A ground-state mean from energy bounds: the cluster model in a field on an infinite chain with bonds up to third neighbours

Each site has a spin ½ with Pauli matrices X, Y, Z, and a string is a product of these. H is the sum of h over all shifts of the site numbers. Its ground-state energy is e₀ for each copy of h. Enclose ⟨O⟩ in any ground state that those shifts leave unchanged, for
  (a) h = −3Z₁Z₂Z₃X₄Z₅Z₆Z₇ − X₁
    O = X₁
  (b) h = −4Z₁Z₂Z₃X₄Z₅Z₆Z₇ − X₁
    O = X₁
  (c) h = −4Z₁Z₂Z₃X₄Z₅Z₆Z₇ − Y₁
    O = Y₁
  (d) h = −3Z₁Z₂Z₃X₄Z₅Z₆Z₇ − X₁
    O = Z₁Z₂Z₃X₄Z₅Z₆Z₇

Bounds are rounded outwards (lower ones down, upper ones up). Percentages come from the rounded numbers as printed.

(a) For an upper bound, take the uniform mixture with Z₁Z₂Z₃X₄Z₅Z₆Z₇ = Z₂Z₃Z₄X₅Z₆Z₇Z₈ = 1, repeated every two sites. Only products of the fixed strings have nonzero means, so ⟨X₁⟩ = ⟨X₂⟩ = 0. The terms of h and of its shift by 1 give e₀ ≤ [−3 − 3]/2 = −3.

From here on, consider only states that H's shifts leave unchanged, so that a string and its shifts have the same mean. If K = h + λO has ⟨K⟩ ≥ L in every such state, then in a ground state λ⟨O⟩ is at least L minus the trial energy.

For λ = 1, K = −3Z₁Z₂Z₃X₄Z₅Z₆Z₇. On any set of mutually anticommuting strings P, Σ⟨P⟩² ≤ 1, because the operator Σ⟨P⟩P has the mean Σ⟨P⟩² and squares to that same number. These inequalities can be added with weights. The weighted sets
  1 × {Z₁Z₂Z₃X₄Z₅Z₆Z₇}
add up to ⟨Z₁Z₂Z₃X₄Z₅Z₆Z₇⟩² ≤ 1. By Cauchy–Schwarz, with each squared coupling divided by its coefficient in that sum,
  ⟨K⟩² ≤ 1·(9) = 9,
so ⟨O⟩ ≥ (−√9 + 3) ≥ 0.000.

For λ = −3/2, K = −3Z₁Z₂Z₃X₄Z₅Z₆Z₇ − (5/2)X₁. The weighted sets
  1 × {Z₁Z₂Z₃X₄Z₅Z₆Z₇, X₁}
add up to ⟨Z₁Z₂Z₃X₄Z₅Z₆Z₇⟩² + ⟨X₁⟩² ≤ 1. By Cauchy–Schwarz,
  ⟨K⟩² ≤ 1·(9 + (25/4)/1) = 61/4,
so ⟨O⟩ ≤ (√(61/4) − 3)/(3/2) ≤ 0.604.

Hence 0.000 ≤ ⟨O⟩ ≤ 0.604, which is 30% of [−1, 1]. Numerically (uncertified, on a ring of 12 sites) ⟨O⟩ ≈ 0.062.

(b) For an upper bound, take the uniform mixture with Z₁Z₂Z₃X₄Z₅Z₆Z₇ = Z₂Z₃Z₄X₅Z₆Z₇Z₈ = 1, repeated every two sites. Then ⟨X₁⟩ = ⟨X₂⟩ = 0. The terms of h and of its shift by 1 give e₀ ≤ [−4 − 4]/2 = −4.

For λ = 1, K = −4Z₁Z₂Z₃X₄Z₅Z₆Z₇. The weighted sets
  1 × {Z₁Z₂Z₃X₄Z₅Z₆Z₇}
add up to ⟨Z₁Z₂Z₃X₄Z₅Z₆Z₇⟩² ≤ 1. By Cauchy–Schwarz,
  ⟨K⟩² ≤ 1·(16) = 16,
so ⟨O⟩ ≥ (−√16 + 4) ≥ 0.000.

For λ = −1, K = −4Z₁Z₂Z₃X₄Z₅Z₆Z₇ − 2X₁. The weighted sets
  1 × {Z₁Z₂Z₃X₄Z₅Z₆Z₇, X₁}
add up to ⟨Z₁Z₂Z₃X₄Z₅Z₆Z₇⟩² + ⟨X₁⟩² ≤ 1. By Cauchy–Schwarz,
  ⟨K⟩² ≤ 1·(16 + 4) = 20,
so ⟨O⟩ ≤ (√20 − 4) ≤ 0.473.

Hence 0.000 ≤ ⟨O⟩ ≤ 0.473, which is 24% of [−1, 1]. Numerically ⟨O⟩ ≈ 0.045.

(c) For an upper bound, take the uniform mixture with Z₁Z₂Z₃X₄Z₅Z₆Z₇ = Z₂Z₃Z₄X₅Z₆Z₇Z₈ = 1, repeated every two sites. Then ⟨Y₁⟩ = ⟨Y₂⟩ = 0. The terms of h and of its shift by 1 give e₀ ≤ [−4 − 4]/2 = −4.

For λ = 1, K = −4Z₁Z₂Z₃X₄Z₅Z₆Z₇. The weighted sets
  1 × {Z₁Z₂Z₃X₄Z₅Z₆Z₇}
add up to ⟨Z₁Z₂Z₃X₄Z₅Z₆Z₇⟩² ≤ 1. By Cauchy–Schwarz,
  ⟨K⟩² ≤ 1·(16) = 16,
so ⟨O⟩ ≥ (−√16 + 4) ≥ 0.000.

For λ = −1, K = −4Z₁Z₂Z₃X₄Z₅Z₆Z₇ − 2Y₁. The weighted sets
  1 × {Z₁Z₂Z₃X₄Z₅Z₆Z₇, Y₁}
add up to ⟨Z₁Z₂Z₃X₄Z₅Z₆Z₇⟩² + ⟨Y₁⟩² ≤ 1. By Cauchy–Schwarz,
  ⟨K⟩² ≤ 1·(16 + 4) = 20,
so ⟨O⟩ ≤ (√20 − 4) ≤ 0.473.

Hence 0.000 ≤ ⟨O⟩ ≤ 0.473, which is 24% of [−1, 1]. Numerically ⟨O⟩ ≈ 0.036.

(d) For an upper bound, take the uniform mixture with Z₁Z₂Z₃X₄Z₅Z₆Z₇ = Z₂Z₃Z₄X₅Z₆Z₇Z₈ = 1, repeated every two sites. Then ⟨X₁⟩ = ⟨X₂⟩ = 0. The terms of h and of its shift by 1 give e₀ ≤ [−3 − 3]/2 = −3.

For λ = 3/2, K = −(3/2)Z₁Z₂Z₃X₄Z₅Z₆Z₇ − X₁. The weighted sets
  1 × {Z₁Z₂Z₃X₄Z₅Z₆Z₇, X₁}
add up to ⟨Z₁Z₂Z₃X₄Z₅Z₆Z₇⟩² + ⟨X₁⟩² ≤ 1. By Cauchy–Schwarz,
  ⟨K⟩² ≤ 1·((9/4)/1 + 1) = 13/4,
so ⟨O⟩ ≥ (−√(13/4) + 3)/(3/2) ≥ 0.798.

From above we keep the trivial ⟨O⟩ ≤ 1.

Hence 0.798 ≤ ⟨O⟩ ≤ 1.000, which is 10% of [−1, 1]. Numerically ⟨O⟩ ≈ 0.989.